A ladder of bounds on the lowest ¹A′, ³A′ and ³A″ levels of LiH₂³⁺ (triangle with sides R and 3R/2 at 120°, R = 1.25 bohr)

Two electrons move in the continuum around fixed nuclei: H(1) is a distance R from Li and H(2) is 3R/2 from it, at an angle of 120°, where R = 1.25. In atomic units Ĥ = h₁ + h₂ + 1/r₁₂, with h = −∇²/2 − 1/r_H(1) − 3/r_Li − 1/r_H(2). Energies omit the nuclear repulsion, 3/1.25 + 3/1.875 + 1/2.724 ≈ 4.367. The point group is Cs, with H(1) at (1.23, 0, 0), Li at (0.03, −0.33, 0) and H(2) at (−1.31, 0.99, 0). In each of the sectors ¹A′ (totally symmetric), ³A′ and ³A″ (transforming like z), the levels are E₀ ≤ E₁ ≤ …, with each multiplet counted once. Enclose E₀.

Bounds are rounded outwards (lower ones and ρ down, upper ones up). Percentage gaps come from the printed numbers.

The simplest bound unites the centres. With the hydrogen-like g_A = −∇²/2 − 5/r_A, h = (1/5)g_H(1) + (3/5)g_Li + (1/5)g_H(2), so dropping the repulsion and filling each g's shells gives at least −25 for singlets (1s²) and −15.625 for triplets (1s 2s). The states of h below −0.59 are counted by the eigenvalues above 1 of its Birman–Schwinger kernel. Expanding that in 1950 Sturmians, with a bound on the rest, shows that eigenvalue number 31 is at most 0.957, so there are only 30: 20×a′ + 10×a″. Gaussian orbitals |i⟩ approximate those, and 10×a′ + 4×a″ more allow for correlation. Bounds on their residuals prove h ≥ Σ eᵢ|i⟩⟨i| − 0.59(1 − P), where P projects on all 44. These are the main ones used below, with their radius about the centre of charge, their mean inverse distance from each kind of centre (which shows where they sit) and their e:

orbital | √⟨r²⟩ | ⟨1/r_H(1)⟩ | ⟨1/r_Li⟩ | ⟨1/r_H(2)⟩ | e
1a′ | 0.658 | 0.82 | 2.99 | 0.53 | −5.847
2a′ | 1.46 | 1.39 | 0.92 | 0.44 | −2.677
3a′ | 1.56 | 0.52 | 0.81 | 1.05 | −2.512
1a″ | 1.54 | 0.63 | 0.86 | 0.48 | −2.182
4a′ | 1.9 | 0.56 | 0.85 | 0.45 | −2.043
5a′ | 2.2 | 0.50 | 0.60 | 0.78 | −1.528
2a″ | 2.5 | 0.46 | 0.48 | 0.49 | −1.310
3a″ | 2.6 | 0.45 | 0.48 | 0.38 | −1.228
4a″ | 3.3 | 0.36 | 0.44 | 0.31 | −1.103

¹A′ has 30·31/2 (a′⊗a′) + 14·15/2 (a″⊗a″) = 570 configurations. ³A′ has 30·29/2 (a′⊗a′) + 14·13/2 (a″⊗a″) = 526 configurations. ³A″ has 30·14 (a′⊗a″) = 420 configurations. Without repulsion a configuration has its bare energy, the sum of its e. A state with an electron outside P is only known to lie above −5.847 − 0.59 = −6.437, a ceiling on every bound from these orbitals. Bazley's projection restores part of the repulsion: by Cauchy–Schwarz, 1/r₁₂ is at least the operator that is (Q r₁₂ Q)⁻¹ on a set Q of configurations and 0 elsewhere, so that replacement lowers every level.

Alone in Q, a configuration is lifted by 1/⟨r₁₂⟩, which is less than its true ⟨1/r₁₂⟩, while the others stay at their bare energies. The lowest few are:

sector | configuration | bare | ⟨r₁₂⟩ | bare + 1/⟨r₁₂⟩ | ⟨1/r₁₂⟩
¹A′ | (1a′)² | −5.847 − 5.847 = −11.694 | 0.7311 | −10.33 | 1.87
¹A′ | 1a′ 2a′ | −5.847 − 2.677 = −8.524 | 1.390 | −7.80 | 0.949
¹A′ | 1a′ 3a′ | −5.847 − 2.512 = −8.359 | 1.658 | −7.76 | 0.805
¹A′ | 1a′ 4a′ | −5.847 − 2.043 = −7.890 | 1.637 | −7.28 | 0.841
³A′ | 1a′ 2a′ | −5.847 − 2.677 = −8.524 | 1.514 | −7.86 | 0.770
³A′ | 1a′ 3a′ | −5.847 − 2.512 = −8.359 | 1.733 | −7.78 | 0.675
³A′ | 1a′ 4a′ | −5.847 − 2.043 = −7.890 | 1.709 | −7.30 | 0.697
³A′ | 1a′ 5a′ | −5.847 − 1.528 = −7.375 | 2.189 | −6.92 | 0.548
³A″ | 1a′ 1a″ | −5.847 − 2.182 = −8.029 | 1.567 | −7.39 | 0.760
³A″ | 1a′ 2a″ | −5.847 − 1.310 = −7.157 | 2.438 | −6.75 | 0.477
³A″ | 1a′ 3a″ | −5.847 − 1.228 = −7.075 | 2.535 | −6.68 | 0.469
³A″ | 1a′ 4a″ | −5.847 − 1.103 = −6.950 | 3.110 | −6.63 | 0.409

With Q made of all configurations of the lowest orbitals (37 s in all), each sector's first two levels are bounded as follows:

orbitals | size of Q in ¹A′ | E₀ ≥ | E₁ ≥ | size of Q in ³A′ | E₀ ≥ | E₁ ≥ | size of Q in ³A″ | E₀ ≥ | E₁ ≥
1 | 1 | −10.327 | −8.524 | 0 | −8.524 | −8.359 | 0 | −8.029 | −7.157
2 | 3 | −10.311 | −8.359 | 1 | −8.359 | −7.890 | 0 | −8.029 | −7.157
3 | 6 | −10.293 | −7.890 | 3 | −7.890 | −7.862 | 0 | −8.029 | −7.157
4 | 7 | −10.291 | −7.890 | 3 | −7.890 | −7.862 | 3 | −7.389 | −7.157
6 | 16 | −10.268 | −7.787 | 10 | −7.855 | −7.775 | 5 | −7.385 | −7.157
9 | 31 | −10.264 | −7.782 | 22 | −7.851 | −7.768 | 14 | −7.383 | −7.075
13 | 55 | −10.257 | −7.766 | 42 | −7.839 | −7.760 | 36 | −7.366 | −6.745
30 | 265 | −10.244 | −7.757 | 235 | −7.833 | −7.755 | 200 | −7.360 | −6.736
37 | 403 | −10.214 | −7.745 | 366 | −7.827 | −7.743 | 300 | −7.349 | −6.726
44 | 570 | −10.088 | −7.713 | 526 | −7.799 | −7.731 | 420 | −7.330 | −6.723

For a normalized ψ of K symmetrized correlated Gaussians, λ = ⟨Ĥ⟩ is an upper bound and r = (Ĥ − λ)ψ is the residual. If λ < ρ ≤ E₁, then (Ĥ − E₀)(Ĥ − ρ) ≥ 0, which gives Temple's E₀ ≥ λ − ‖r‖²/(ρ − λ). Even with half its kinetic energy, h is certified to stay above −11. So with T the electrons' kinetic energy and any s > 0, Ĥ + c ≥ (T + s)/2 for c = 22 + s/2. Dividing the product by Ĥ + c discounts the residual's short wavelengths, and gives the weighted bound E₀ ≥ λ − μ(ρ + c)/(ρ − λ) for a certified μ ≥ 2⟨r|(T + s)⁻¹|r⟩. Both norms are rounded up far enough to cover the rounding of λ.

¹A′ has ρ = −7.713, s = 5 and c = 24.5:

K | λ | ‖r‖² | μ | Temple's bound | weighted bound | seconds
4 | −9.913 | 23.0 | 0.118 | −20.4 | −10.814 | 0.2
8 | −9.958 | 13.0 | 0.0290 | −15.75 | −10.175 | 0.4
16 | −9.9693 | 7.85 | 0.00695 | −13.45 | −10.0211 | 0.8
32 | −9.97200 | 3.55 | 0.000923 | −11.55 | −9.97886 | 1.8
64 | −9.972346 | 1.09 | 0.000101 | −10.455 | −9.973097 | 4.9
128 | −9.9723829 | 0.460 | 9.49×10⁻⁶ | −10.176 | −9.9724535 | 16
256 | −9.97238610 | 0.293 | 1.27×10⁻⁶ | −10.103 | −9.97239554 | 55

In the last row ρ − λ = 2.25938610, so the weighted bound subtracts 1.27×10⁻⁶·16.787/2.25938610 ≤ 0.00000944.

³A′ has ρ = −7.731, s = 5 and c = 24.5:

K | λ | ‖r‖² | μ | Temple's bound | weighted bound | seconds
4 | −7.644 | 18.3 | 0.144 | no bound | no bound | 0.2
8 | −7.741 | 13.3 | 0.0669 | −1337.8 | −119.926 | 0.5
16 | −7.771 | 7.63 | 0.0206 | −198.6 | −16.408 | 1
32 | −7.782 | 4.78 | 0.00501 | −101.6 | −9.430 | 2.1
64 | −7.784 | 1.70 | 0.000711 | −39.9 | −8.009 | 5.6
128 | −7.7845 | 0.939 | 0.000103 | −25.4 | −7.8168 | 16
256 | −7.78453 | 0.398 | 1.71×10⁻⁵ | −15.22 | −7.78989 | 50

In the last row ρ − λ = 0.05353, so the weighted bound subtracts 1.71×10⁻⁵·16.769/0.05353 ≤ 0.00536.

³A″ has ρ = −6.723, s = 5 and c = 24.5:

K | λ | ‖r‖² | μ | Temple's bound | weighted bound | seconds
4 | −7.264 | 16.1 | 0.0905 | −37.1 | −10.238 | 0.3
8 | −7.300 | 7.02 | 0.0205 | −19.5 | −7.932 | 0.7
16 | −7.313 | 4.98 | 0.00669 | −15.76 | −7.515 | 1.8
32 | −7.3169 | 2.09 | 0.00113 | −10.84 | −7.3508 | 4.0
64 | −7.31739 | 1.24 | 0.000245 | −9.41 | −7.32472 | 9.6
128 | −7.31747 | 0.511 | 5.50×10⁻⁵ | −8.178 | −7.31912 | 27
256 | −7.317497 | 0.465 | 1.25×10⁻⁵ | −8.100 | −7.317871 | 95

In the last row ρ − λ = 0.594497, so the weighted bound subtracts 1.25×10⁻⁵·17.777/0.594497 ≤ 0.000374.

Here are the lower bounds together. In brackets is each one's gap to the best upper bound, relative to the ionization energy (the ion's ground energy, from a separate trial function, less this level's upper bound: −5.843 + 9.972 = 4.129 for ¹A′, −5.843 + 7.784 = 1.941 for ³A′, −5.843 + 7.317 = 1.474 for ³A″).

method | ¹A′ | ³A′ | ³A″
united centres | −25 (364%) | −15.625 (404%) | −15.625 (564%)
bare | −11.694 (42%) | −8.524 (38%) | −8.029 (48%)
Bazley, one configuration | −10.327 (8.6%) | −8.359 (30%) | −7.391 (5.0%)
Bazley, 44 orbitals | −10.088 (2.8%) | −7.799 (0.75%) | −7.330 (0.85%)
Temple | −10.103 (3.2%) | −15.22 (383%) | −8.100 (53%)
weighted | −9.97239554 (0.00023%) | −7.78989 (0.28%) | −7.317871 (0.025%)
E₀ ∈ | [−9.97239554, −9.97238610] | [−7.78989, −7.78453] | [−7.317871, −7.317497]

³A′ − ¹A′ is in [2.18249610, 2.18786554], and the first row whose bound on ³A′ proves that order is "bare". ³A″ − ¹A′ is in [2.65451510, 2.65489854], and the first row whose bound on ³A″ proves that order is "bare". Adding at least 4.367 for the centres puts ¹A′ above −5.606, at least 1.616 above separated ground-state Li⁺ + H⁺ + H⁺ (at most −(3 − 5/16)² ≤ −7.222, by a screened 1s² trial function). Adding at least 4.367 for the centres puts ³A′ above −3.423, at least 1.577 above separated ground-state Li²⁺ + H + H⁺ (−9/2 − 1/2 = −5). The lowest triplet is ³A′, as the same methods give ³A″ ≥ −7.317871. The last trial functions have these means, which are not bounds (Σ runs over the electrons, and equivalent centres are averaged):

state | kinetic energy | r₁₂ | 1/r₁₂ | Σ1/r_H(1) | Σ1/r_Li | Σ1/r_H(2)
¹A′ | 7.265 | 0.864 | 1.561 | 1.672 | 5.353 | 1.067
³A′ | 5.932 | 1.67 | 0.695 | 2.115 | 3.768 | 0.994
³A″ | 5.435 | 1.83 | 0.651 | 1.400 | 3.670 | 0.992